Stark shift of buta-2,3-dienenitrile at 15 kV/cm

Treat buta-2,3-dienenitrile (SMILES C=C=CC#N) as a rigid rotor with principal axes a, b and c, ignoring nuclear spin. Its calculated dipole (B3LYP/def2-SVPD) is 4.27 D along the a axis and 1.33 D along the b axis. With no angular momentum about the field, a state is a function of the field's direction n = (x, y, z) in the frame (a, b, c). In GHz, with its rounded rotational constants, a coupling of 0.5034 per D·kV/cm and L = −i n×∇ on the unit sphere,

H = 26.4 L_x² + 2.65 L_y² + 2.45 L_z² − 32.2x − 10y.

Bound its lowest eigenvalue E, and how well 15 kV/cm orients the dipole. All claims are about this model, not about experiment.

Bounds, including derived ones and any figure marked "at least", are rounded outwards (lower ones down, upper ones up), and the field term's minimum is rounded down. Gaps and percentages come from the printed bounds.

The field term alone gives E ≥ −33.7171. To use the kinetic energy, take Barta's bound E ≥ min Hψ/ψ with ψ = exp(k·n). The linear part of this local energy is (5.1k_x − 32.2)x + (28.85k_y − 10)y, when k_z = 0, and the rest is −26.4(n×k)_x² − 2.65(n×k)_y² − 2.45(n×k)_z². Cancelling the linear part, with k ≈ (6.31, 0.347, 0), proves E ≥ −108.9, worse than before. The better choice k = (2.1, 0.25, 0) has

Hψ/ψ ≈ −21.49x − 2.788y − 0.153x² + 2.573xy − 10.805y² − 13.337z².

Add 13.34(x² + y² + z² − 1), which is zero, and complete the squares:

13.19(x + 0.09754y − 0.8148)² + 2.41(y − 0.1434)² + 0.0035z² − 22.145.

Done in exact fractions, this gives E ≥ −22.15.

From above, k = (2.46, 0.27, 0) has |⟨n⟩| = coth 2|k| − 1/(2|k|) = 0.7980617, with |k| = 2.474773, and energy (0.7980617/2.474773)(2.55·2.46² + 14.425·0.27² − 32.2·2.46 − 10·0.27). Hence E ≤ −21.099.

For a convergent ladder, keep the spherical harmonics up to J, and within the rest replace the field term by its minimum, about −33.7171. That lowers H and leaves only shell J + 1 coupled; higher shells lie above 2.45(J + 2)(J + 3) − 33.7171. At J = 0 the coupled levels solve E = −32.2²/[3(−28.62 − E)] − 10²/[3(−4.87 − E)], the rest of shell 1 lies at −4.67, and the bound is the least of all these.

J | lower | Ritz (upper) | gap/|E| | time
0 | −38 | 0 | 180% | 4 ms
1 | −31 | −16 | 71% | 4 ms
2 | −22.6 | −20.4 | 10% | 4 ms
3 | −21.19 | −21.08 | 0.52% | 5 ms
4 | −21.1408 | −21.1375 | 0.016% | 6 ms
5 | −21.139722 | −21.139662 | 0.00028% | 8 ms
6 | −21.139708 | −21.139706 | 9.5×10⁻⁶% | 9 ms

So the exponentials miss E by 4.8% from below and 0.19% from above, and the ladder passes them at J = 3 and J = 4. Second-order perturbation theory, −(32.2²/5.1 + 10²/28.85)/3 = −68.9, is too low by at least 47. Harmonic libration about the field, with quanta 12.85 and 17.88, gives half their sum less 33.7171, or −18.35, too high by at least 2.7. Taken alone, the dipole along a gives [−20.699, −20.698] and the dipole along b gives [−1.1344, −1.1343]; their sum is too low by at least 0.69.

E is concave in the field, and its slope against the relative field is −√(32.2² + 10²)⟨cos⟩, for the angle between dipole and field. At 14.85 and 15.15 kV/cm it is at least −20.87582 and −21.40395, against at most −21.1397 midway. So (−20.87582 + 21.1397)/0.01 ≤ √(32.2² + 10²)⟨cos⟩ ≤ (−21.1397 + 21.40395)/0.01, and for buta-2,3-dienenitrile ⟨cos⟩ lies in [0.7826, 0.7838]. The last Ritz state has ⟨n⟩ = (0.793, 0.089, 0), uncertified, for a dipole along (0.955, 0.297, 0). The next eigenvalue of this H, 5.1 above E without a field, lies in [0.646719, 0.646787] by the last row's matrices, which is 21.7864 to 21.7865 above it.

Gaps and ratios use the printed bounds unless stated. Intermediate decimals and uncertified values are each rounded from full precision. The comparisons with E use the table's best bounds, which are tighter than the worked exponentials'.